H₅⁴⁺ as an even chain of five: a lower bound from the local energy of a combination of Slater functions

An electron moves around these fixed nuclei, with positions (x, y, z) in bohr:
  1: charge 1 at (0, 0, −5.6)
  2: charge 1 at (0, 0, −2.8)
  3: charge 1 at (0, 0, 0)
  4: charge 1 at (0, 0, 2.8)
  5: charge 1 at (0, 0, 5.6)
E is the ground-state energy. In atomic units, without the constant repulsion between the nuclei, H = −∇²/2 + V, where V is the sum over the nuclei of −(charge)/(distance from the nucleus). Write Δ for ∇².
A variational calculation with many Gaussians gives E ≈ −1.6329 (computed). The task is to prove a lower bound without a basis set.

Terms that are alike share a coefficient, and are written as sums:
  Σ is over all the nuclei
  Σ_A is over nuclei 1 and 5
  Σ_B is over nuclei 2 and 4
  Σ_C is over nucleus 3
  Σ_K is over the pairs (1, 2) and (5, 4), 2.8 apart
  Σ_L is over the pairs (2, 3) and (4, 3), 2.8 apart
Inside a sum, a is the electron's distance from the first nucleus and b from the second. So |∇a| = 1 and Δa = 2/a, and c = ∇a·∇b is the cosine of the angle between the directions to the two nuclei. Also r² = x² + y² + z².

For a positive function P, which may have cusps but no kink across a surface, the local energy of φ = P is
  W = Hφ/φ = V − ΔP/(2P).
For any state ψ, integration by parts gives ⟨ψ|H − W|ψ⟩ = ∫|∇ψ − ψ∇φ/φ|²/2 ≥ 0, so E ≥ inf W (Barta's inequality). If P is a linear combination of fixed functions, W ≥ a given bound is one linear constraint on the coefficients for each point, so the best bound comes from linear programs, and needs no integrals. Only a few constraints are active. Adding a multiple of f to P changes W at the rate ((V − W)f − Δf/2)/P. The sum of these rates, weighted by the active constraints' Lagrange multipliers, is the rate at which the best bound starts to change, so it gives the coefficient's sign. The exception is an f that outgrows P far away, as a negative coefficient would then make P negative. Limits are for ε → 0⁺. Where W diverges, the constraint is that its leading coefficient is not negative, and the rates are those of that coefficient. The rates use the printed coefficients. Multipliers and optimized values are only computed. The multipliers add up to 1, apart from those where W diverges, and negligible ones are left out. “Proved” means that P > 0 and W ≥ the bound were verified for all configurations by interval arithmetic on boxes, with 1/r as a coordinate far away, and with each pole bounded through its coefficient. Proved bounds are rounded down, and the gaps and their percentages come from the bounds and E as printed.

Far away, W tends to −k²/2 if P falls off as exp(−kr), so the bound can only approach E if k ≤ √(−2E) ≈ 1.81. Start with equal orbitals on all the nuclei, P = Σ(exp(−1.7a)). At a nucleus, W has a pole with coefficient 1.7/P minus the charge. For one nucleus of each kind:
  nucleus 1: P ≈ 1.009, coefficient 0.685
  nucleus 2: P ≈ 1.017, coefficient 0.672
  nucleus 3: P ≈ 1.017, coefficient 0.672
No pole is negative, and E ≥ −2.29 is proved, which leaves a gap of 0.66 to the computed E. W is lowest at (0, 0, 1.4), 1.4 from nuclei 3 and 4, which is constraint (1).

Each new term comes from a scan of simple ones, with exponents and constants sized from the variational calculation. Every candidate in turn is added, with all the coefficients roughly optimized, and is set aside if that fails or makes them very large. One of the rest is picked by how close its bound comes to the computed E, with a penalty for a long formula. The other candidates shown are sampled afterwards, favouring those that gain, but leaving out any that beat it or nearly tie. Pairs of the candidates shown are tried too, though some may be skipped. A pair is kept only if it looks clearly better than those tried that include the term picked and have no tiny coefficient. The search also tries dropping a term that it added earlier. These tries are reported only when they are adopted.

Round 1. About 90 candidates are tried for a term βf, including these:
  f = Σ_B(a² exp(−1.7a)), Δf = Σ_B((6 − 10.2a + 2.89a²) exp(−1.7a)). It outgrows P far away, so β ≥ 0.
  f = Σ_K(exp(−1.7a)/(5 + b)), Δf = Σ_K((−3.4/(a(5 + b)) + 2.89/(5 + b) − 2/(b(5 + b)²) + 3.4c/(5 + b)² + 2/(5 + b)³) exp(−1.7a)).
  f = Σ_L(exp(−1.5a − 1.5b)), Δf = Σ_L((−3/a − 3/b + 4.5 + 4.5c) exp(−1.5a − 1.5b)).
  f = Σ_C(exp(−1.7a)/(5 + a)), Δf = Σ_C((−3.4/(a(5 + a)) + 2.89/(5 + a) − 2/(a(5 + a)²) + 3.4/(5 + a)² + 2/(5 + a)³) exp(−1.7a)).
  f = Σ_L(exp(−1.36a − 0.34b)), Δf = Σ_L((−2.72/a − 0.68/b + 0.1156(17 + 8c)) exp(−1.36a − 0.34b)).
  f = Σ_A(a exp(−3a)), Δf = Σ_A((2/a − 12 + 9a) exp(−3a)).
With all the coefficients optimized again:
  f | rate at (1) | best β | bound
  Σ_B(a² exp(−1.7a)) | 0.87 | 0.72 | −2.00
  Σ_K(exp(−1.7a)/(5 + b)) | −0.00066 | no gain (meaning under about 1% of what is left to gain)
  Σ_L(exp(−1.5a − 1.5b)) | 0.19 | 1.1 | −2.21
  Σ_C(exp(−1.7a)/(5 + a)) | −0.013 | −3.8 | −2.22
  Σ_L(exp(−1.36a − 0.34b)) | 0.45 | 0.37 | −2.16
  Σ_A(a exp(−3a)) | −0.00022 | no gain
Keep Σ_B(a² exp(−1.7a)), so that P = Σ(exp(−1.7a)) + β Σ_B(a² exp(−1.7a)).
With β = 0.7, E ≥ −2.01 is proved, which leaves a gap of 0.38.

Round 2. About 90 candidates are tried for a term γf, including these:
  f = Σ_L(ab exp(−1.5a − 1.5b)), Δf = Σ_L((2a/b + 2b/a − 6a − 6b + 2c + 4.5ab − 3ac − 3bc + 4.5abc) exp(−1.5a − 1.5b)).
  f = Σ_L((a + b) exp(−0.85a − 0.85b)), Δf = Σ_L((2/a − 1.7(a + b)/a + 2/b − 1.7(a + b)/b − 3.4(1 + c) + 1.445(1 + c)(a + b)) exp(−0.85a − 0.85b)).
  f = Σ_A(a² exp(−1.7a)), Δf = Σ_A((6 − 10.2a + 2.89a²) exp(−1.7a)).
  f = Σ_C(a² exp(−1.7a)), Δf = Σ_C((6 − 10.2a + 2.89a²) exp(−1.7a)).
With all the coefficients optimized again:
  f | best γ | bound
  Σ_L(ab exp(−1.5a − 1.5b)) | 1.8 | −1.93
  Σ_L((a + b) exp(−0.85a − 0.85b)) | 0.50 | −1.87
  Σ_A(a² exp(−1.7a)) | no gain
  Σ_C(a² exp(−1.7a)) | 0.40 | −1.95
Keep Σ_L((a + b) exp(−0.85a − 0.85b)), so that P = Σ(exp(−1.7a)) + β Σ_B(a² exp(−1.7a)) + γ Σ_L((a + b) exp(−0.85a − 0.85b)).
With γ = 0.5 and β = 0.53, E ≥ −1.88 is proved, which leaves a gap of 0.25.
At the optimum, the active constraints are:
  (1) (0, 0, 4.4), 1.2 from nucleus 5: multiplier 0.44
  (2) (0, 0, 3.46), 0.66 from nucleus 4: multiplier 0.35
  (3) (0, 0, 0.95), 0.95 from nucleus 3: multiplier 0.21

Round 3. About 90 candidates are tried for a term δf, including these:
  f = Σ_K((b² − a²) exp(−6b)), Δf = Σ_K((12a²/b − 36b − 36a² + 24ac + 36b²) exp(−6b)).
  f = Σ_K(a exp(−1.7b)), Δf = Σ_K((2/a − 3.4a/b + 2.89a − 3.4c) exp(−1.7b)).
  f = Σ_K(exp(−0.85a − 0.85b)), Δf = Σ_K((−1.7/a − 1.7/b + 1.445(1 + c)) exp(−0.85a − 0.85b)).
  f = Σ_K((a + b)² exp(−0.85a − 0.85b)), Δf = Σ_K((4(a + b)/a − 1.7(a + b)²/a + 4(a + b)/b − 1.7(a + b)²/b + 4(1 + c) − 6.8(1 + c)(a + b) + 1.445(1 + c)(a + b)²) exp(−0.85a − 0.85b)).
  f = Σ_K(exp(−1.5a − 1.5b)), Δf = Σ_K((−3/a − 3/b + 4.5 + 4.5c) exp(−1.5a − 1.5b)).
With all the coefficients optimized again:
  f | rates at (1), (2), (3) | weighted sum | best δ | bound
  Σ_K((b² − a²) exp(−6b)) | 0.0039, 2.8, 0.0072 | 0.98 | 0.015 | −1.859
  Σ_K(a exp(−1.7b)) | −0.66, −0.78, −0.25 | −0.62 | no gain
  Σ_K(exp(−0.85a − 0.85b)) | 0.36, 0.19, −0.0095 | 0.22 | 1.9 | −1.770
  Σ_K((a + b)² exp(−0.85a − 0.85b)) | 0.35, −0.59, −0.18 | −0.090 | no gain
  Σ_K(exp(−1.5a − 1.5b)) | 0.11, 0.070, −0.00043 | 0.073 | 2.2 | −1.804
Keep Σ_K(exp(−0.85a − 0.85b)), so that P = Σ(exp(−1.7a)) + β Σ_B(a² exp(−1.7a)) + γ Σ_L((a + b) exp(−0.85a − 0.85b)) + δ Σ_K(exp(−0.85a − 0.85b)).
With δ = 2, γ = 1.6 and β = 0.01, E ≥ −1.772 is proved, which leaves a gap of 0.14.
At the optimum, the active constraints are:
  (1) (0, 0, 0.7), 0.70 from nucleus 3: multiplier 0.86
  (2) (2.4, 0, 4.8), 2.5 from nucleus 5: multiplier 0.14

Round 4. So far k = 1.7. Try other values in P = Σ(exp(−ka)) + β Σ_B(a² exp(−ka)) + γ Σ_L((a + b) exp(−0.5ka − 0.5kb)) + δ Σ_K(exp(−0.5ka − 0.5kb)), optimizing the coefficients for each:
  k = 1.3: −1.870
  k = 1.4: −1.842
  k = 1.5: −1.820
  k = 1.6: −1.794
  k = 1.7: −1.770
  k = 1.8: −1.791
So k stays at 1.7.

Round 5. About 90 candidates are tried for a term ηf, including these:
  f = Σ_K(ab exp(−1.5a − 1.5b)), Δf = Σ_K((2a/b + 2b/a − 6a − 6b + 2c + 4.5ab − 3ac − 3bc + 4.5abc) exp(−1.5a − 1.5b)).
  f = Σ_L(ab exp(−3a − 3b)), Δf = Σ_L((2a/b + 2b/a − 6a(2 + c) − 6b(2 + c) + 2c + 18ab(1 + c)) exp(−3a − 3b)).
  f = exp(−1.7√(2 + r²)), Δf = (2.89r²/(2 + r²) + 1.7r²/((2 + r²)√(2 + r²)) − 5.1/√(2 + r²)) exp(−1.7√(2 + r²)).
  f = Σ_K(b² exp(−1.7a)), Δf = Σ_K((6 − 3.4b²/a + 2.89b² − 6.8bc) exp(−1.7a)).
With all the coefficients optimized again:
  f | best η | bound
  Σ_K(ab exp(−1.5a − 1.5b)) | −0.85 | −1.769
  Σ_L(ab exp(−3a − 3b)) | 49 | −1.729
  exp(−1.7√(2 + r²)) | 0.70 | −1.755
  Σ_K(b² exp(−1.7a)) | no gain
Keep Σ_L(ab exp(−3a − 3b)), so that P = Σ(exp(−1.7a)) + β Σ_B(a² exp(−1.7a)) + γ Σ_L((a + b) exp(−0.85a − 0.85b)) + δ Σ_K(exp(−0.85a − 0.85b)) + η Σ_L(ab exp(−3a − 3b)).
With η = 50, δ = 2, γ = 1.5 and β = 0.11, E ≥ −1.731 is proved, which leaves a gap of 0.098.
At the optimum, the active constraints are:
  (1) (0.59, 0, 0.46), 0.75 from nucleus 3: multiplier 0.73
  (2) (2.4, 0, 5.6), 2.4 from nucleus 5: multiplier 0.27

Round 6. About 80 candidates are tried for a term ζf, including these:
  f = r² exp(−1.7√(2 + r²)), Δf = (6 + 2.89r⁴/(2 + r²) + 1.7r⁴/((2 + r²)√(2 + r²)) − 11.9r²/√(2 + r²)) exp(−1.7√(2 + r²)).
  f = Σ_L(exp(−0.85a − 0.85b)/(a + b)), Δf = Σ_L((−1.7/(a(a + b)) − 1.7/(b(a + b)) + 1.445(1 + c)/(a + b) − 2/(a(a + b)²) − 2/(b(a + b)²) + 3.4(1 + c)/(a + b)² + 4(1 + c)/(a + b)³) exp(−0.85a − 0.85b)).
  f = Σ_C(exp(−3a)), Δf = Σ_C((9 − 6/a) exp(−3a)).
  f = Σ_K(exp(−1.5a − 1.5b)).
With all the coefficients optimized again:
  f | rates at (1), (2) | weighted sum | best ζ | bound
  r² exp(−1.7√(2 + r²)) | −0.12, 0.0011 | −0.087 | −0.35 | −1.710
  Σ_L(exp(−0.85a − 0.85b)/(a + b)) | 0.0024, −0.00048 | 0.0016 | no gain
  Σ_C(exp(−3a)) | −0.15, −0.0000010 | −0.11 | −0.15 | −1.715
  Σ_K(exp(−1.5a − 1.5b)) | −0.000062, −0.0059 | −0.0016 | −4.0 | −1.725
Keep r² exp(−1.7√(2 + r²)), so that P = Σ(exp(−1.7a)) + β Σ_B(a² exp(−1.7a)) + γ Σ_L((a + b) exp(−0.85a − 0.85b)) + δ Σ_K(exp(−0.85a − 0.85b)) + η Σ_L(ab exp(−3a − 3b)) + ζr² exp(−1.7√(2 + r²)).
With ζ = −0.35, η = 80, δ = 1.5, γ = 1.8 and β = 0.23, E ≥ −1.713 is proved, which leaves a gap of 0.080.

In all, P = Σ(exp(−1.7a)) + 0.23 Σ_B(a² exp(−1.7a)) + 1.8 Σ_L((a + b) exp(−0.85a − 0.85b)) + 1.5 Σ_K(exp(−0.85a − 0.85b)) + 80 Σ_L(ab exp(−3a − 3b)) − 0.35r² exp(−1.7√(2 + r²))
gives E ≥ −1.713. The gap is 4.9% of the binding energy, −E.